Testing whether energies add for a particle on the 3-sphere

A particle on the unit 3-sphere has H = −∇² + V with V = 10 cos²θ − 2 cos⁴θ (ħ²/2m = 1), where θ is the angle from a pole. E₀ is its lowest energy. The ground state has no node, so work among functions of θ alone. Here ∇²ψ = ψ″ + 2ψ′ cot θ, with weight sin²θ. With c = cos θ ∈ [−1, 1], V = 10c² − 2c⁴. Let e₁ and e₂ be the corresponding energies with V replaced by V₁ = 10c² and by V₂ = −2c⁴. Prove or refute the claim E₀ ≥ e₁ + e₂.

Bounds are rounded outwards (lower ones down, upper ones up). Percentages and bounds on e₁ + e₂ come from the rounded numbers as printed.

Adding the two Hamiltonians counts the kinetic energy twice, so the claim is not automatic. For real W(θ), integrating ‖ψ′ + Wψ‖² by parts gives H = A†A + U, with A = d/dθ + W and U = V + div W − W², where div W = W′ + 2W cot θ. As A†A ≥ 0, H ≥ inf U, and a number lies under U if the difference can be written with no negative term.

For V₁. Take ψ = 1 − 2c²/3, so that ψ′ = (4c/3) sin θ. Averaging over the normalized measure, ⟨cⁿ⁺²⟩/⟨cⁿ⟩ = (n + 1)/(n + 4) and odd moments vanish, so ⟨c²⟩ = 1/4, ⟨c⁴⟩ = 1/8 and ⟨c⁶⟩ = 5/64. Then
  norm = ⟨4c⁴/9 − 4c²/3 + 1⟩ = 1/18 − 1/3 + 1 = 13/18
  kinetic = ⟨−16c⁴/9 + 16c²/9⟩ = −2/9 + 4/9 = 2/9
  potential = ⟨40c⁶/9 − 40c⁴/3 + 10c²⟩ = 25/72 − 5/3 + 5/2 = 85/72
and e₁ ≤ (2/9 + 85/72)/(13/18) = 101/52 < 1.943.

For V₂. Take ψ = 1 + c²/4, so that ψ′ = −(c/2) sin θ. Averaging over the normalized measure, ⟨cⁿ⁺²⟩/⟨cⁿ⟩ = (n + 1)/(n + 4) and odd moments vanish, so ⟨c²⟩ = 1/4, ⟨c⁴⟩ = 1/8, ⟨c⁶⟩ = 5/64 and ⟨c⁸⟩ = 7/128. Then
  norm = ⟨c⁴/16 + c²/2 + 1⟩ = 1/128 + 1/8 + 1 = 145/128
  kinetic = ⟨−c⁴/4 + c²/4⟩ = −1/32 + 1/16 = 1/32
  potential = ⟨−c⁸/8 − c⁶ − 2c⁴⟩ = −7/1024 − 5/64 − 1/4 = −343/1024
and e₂ ≤ (1/32 − 343/1024)/(145/128) = −311/1160 < −0.268.

For V. With W = ac sin θ, U = (a² − 2)c⁴ + (−a² + 4a + 10)c² − a, and inf U is largest near a = −1.79. For W = −(7c/4) sin θ,
  div W = 7/4 − 7c² and W² = 49c²/16 − 49c⁴/16
  U = 17c⁴/16 − c²/16 + 7/4
  U − 1679/960 = 17c⁴/16 − c²/16 + 1/960 = (15/16)(c² − 1/30)² + c⁴/8 ≥ 0
so E₀ ≥ 1679/960 > 1.748.

So e₁ + e₂ ≤ 1.675 < 1.748 ≤ E₀, and the claim is true here. Numerically (uncertified) e₁ ≈ 1.9237, e₂ ≈ −0.2697 and E₀ ≈ 1.8067, so the sum is off by 8.5% of the zero-point energy.